The one-dimensional soft-Coulomb model of H–He–H

Four electrons on a continuous line repel by w(r) = 1/√(r² + 1), in atomic units. Fixed nuclei of charges 1, 2 and 1 at x = −2.25, −0.75 and 2.25 attract each with v(x) = −1/√((x + 2.25)² + 1) − 2/√((x + 0.75)² + 1) − 1/√((x − 2.25)² + 1). E is the lowest singlet. Nuclear repulsion is not included.

Bounds, including those on v and orbital energies, are rounded outwards (lower ones down, upper ones up). Gaps come from the printed numbers.

Cutting the line at ±14 with Neumann conditions can only lower E, and v ≥ −0.297 outside. With one, two, three or four electrons out there, their repulsion dropped and the rest bounded as below, the energy is at least −5.047 − 0.297 = −5.344, −4.133 − 2 × 0.297 = −4.727, −2.423 − 3 × 0.297 = −3.314 or −4 × 0.297 = −1.188. So a lower bound for |x| < 14 holds on the whole line, up to −5.344.

At the nuclei, v(−2.25) = −1 − 2/√3.25 − 1/√21.25 = −2.326, v(−0.75) = −1/√3.25 − 2 − 1/√10 = −2.871 and v(2.25) = −1/√21.25 − 2/√10 − 1 = −1.849. Inside the cuts, orbitals 1 to 4 have energies of at least −2.423, −1.771, −1.430, −1.034. Dropping w gives E ≥ −2 × 2.423 − 2 × 1.771 = −8.388.

A preliminary trial state gives E ≤ −5.45. Bazley's inequality w ≥ P[P(w + c)⁻¹P]⁻¹P − c holds for any projection P and shift c > 0. If P keeps the orbital products with energy under the cutoff −5.45 + 6c, all others stay at or above −5.45, and a finite matrix gives the bound. Projected singly, the pairs in the orbitals (1,1,2,2), even or odd under exchange, would trade means for harmonic means:
pair | number | ⟨w⟩ | 1/⟨1/(w + 0.02)⟩ − 0.02
(1,1) even | 1 | 0.748 | 0.680
(1,2) odd | 3 | 0.552 − 0.094 ≈ 0.458 | 0.405
(1,2) even | 1 | 0.552 + 0.094 ≈ 0.646 | 0.546
(2,2) even | 1 | 0.544 | 0.413
First order is about −8.388 + 0.748 + 3 × 0.458 + 0.646 + 0.544 ≈ −5.076. The cutoff −5.33 keeps 163 singlets and gives −5.476. The best trial state's main configurations in the first eight orbitals have these uncertified weights.
orbitals | energy | in that matrix's lowest state | in the best trial state
(1,1,2,2) | −2 × 2.423 − 2 × 1.771 = −8.388 | 0.5145 | 0.5099
(1,1,2,4) | −2 × 2.423 − 1.771 − 1.034 = −7.651 | 0.2176 | 0.2173
(1,1,2,3) | −2 × 2.423 − 1.771 − 1.430 = −8.047 | 0.1394 | 0.1396
(1,2,2,3) | −2.423 − 2 × 1.771 − 1.430 = −7.395 | 0.0392 | 0.0409
(1,1,3,3) | −2 × 2.423 − 2 × 1.430 = −7.706 | 0.0299 | 0.0290
(1,1,3,4) | −2 × 2.423 − 1.430 − 1.034 = −7.310 | 0.0097 | 0.0100
(1,2,3,3) | −2.423 − 1.771 − 2 × 1.430 = −7.054 | 0.0075 | 0.0081
all others | – | 0.0422 | 0.0452

Rayleigh–Ritz with walls at ±14 gives upper bounds, and gaps are relative to w's effect, 2.93.
c | cutoff | Neumann states | lower | upper | gap | time
0.02 | −5.33 | 163 | −5.476 | −5.458 | 0.61% | 90 ms
0.15 | −4.55 | 407 | −5.4674 | −5.4597 | 0.26% | 0.18 s
0.3 | −3.65 | 1014 | −5.4638 | −5.4603 | 0.12% | 0.58 s
So −5.4638 ≤ E ≤ −5.4603. Removing electrons in turn (the least spin is lowest, by Lieb–Mattis) leaves [H–He–H]⁺ in [−5.0455, −5.0444], costing 0.4148 to 0.4194, then [H–He–H]²⁺ in [−4.13207, −4.13206], costing 0.91233 to 0.91344, then [H–He–H]³⁺ in [−2.42295, −2.42294], costing 1.70911 to 1.70913.

Moving the three nuclei gives:
spacings | nuclear repulsion | that plus E
0.5, 2 | 2w(0.5) + 2w(2) + w(2.5) = 3.0547 | [−3.0785, −3.0709]
1, 2.5 | 2w(1) + 2w(2.5) + w(3.5) = 2.4317 | [−3.3695, −3.3629]
1.5, 3 | 2w(1.5) + 2w(3) + w(4.5) = 1.95879 | [−3.5051, −3.5015]
2, 3.5 | 2w(2) + 2w(3.5) + w(5.5) = 1.6228 | [−3.5466, −3.5397]
3, 4.5 | 2w(3) + 2w(4.5) + w(7.5) = 1.1985 | [−3.5602, −3.5532]
The total falls at each step outwards.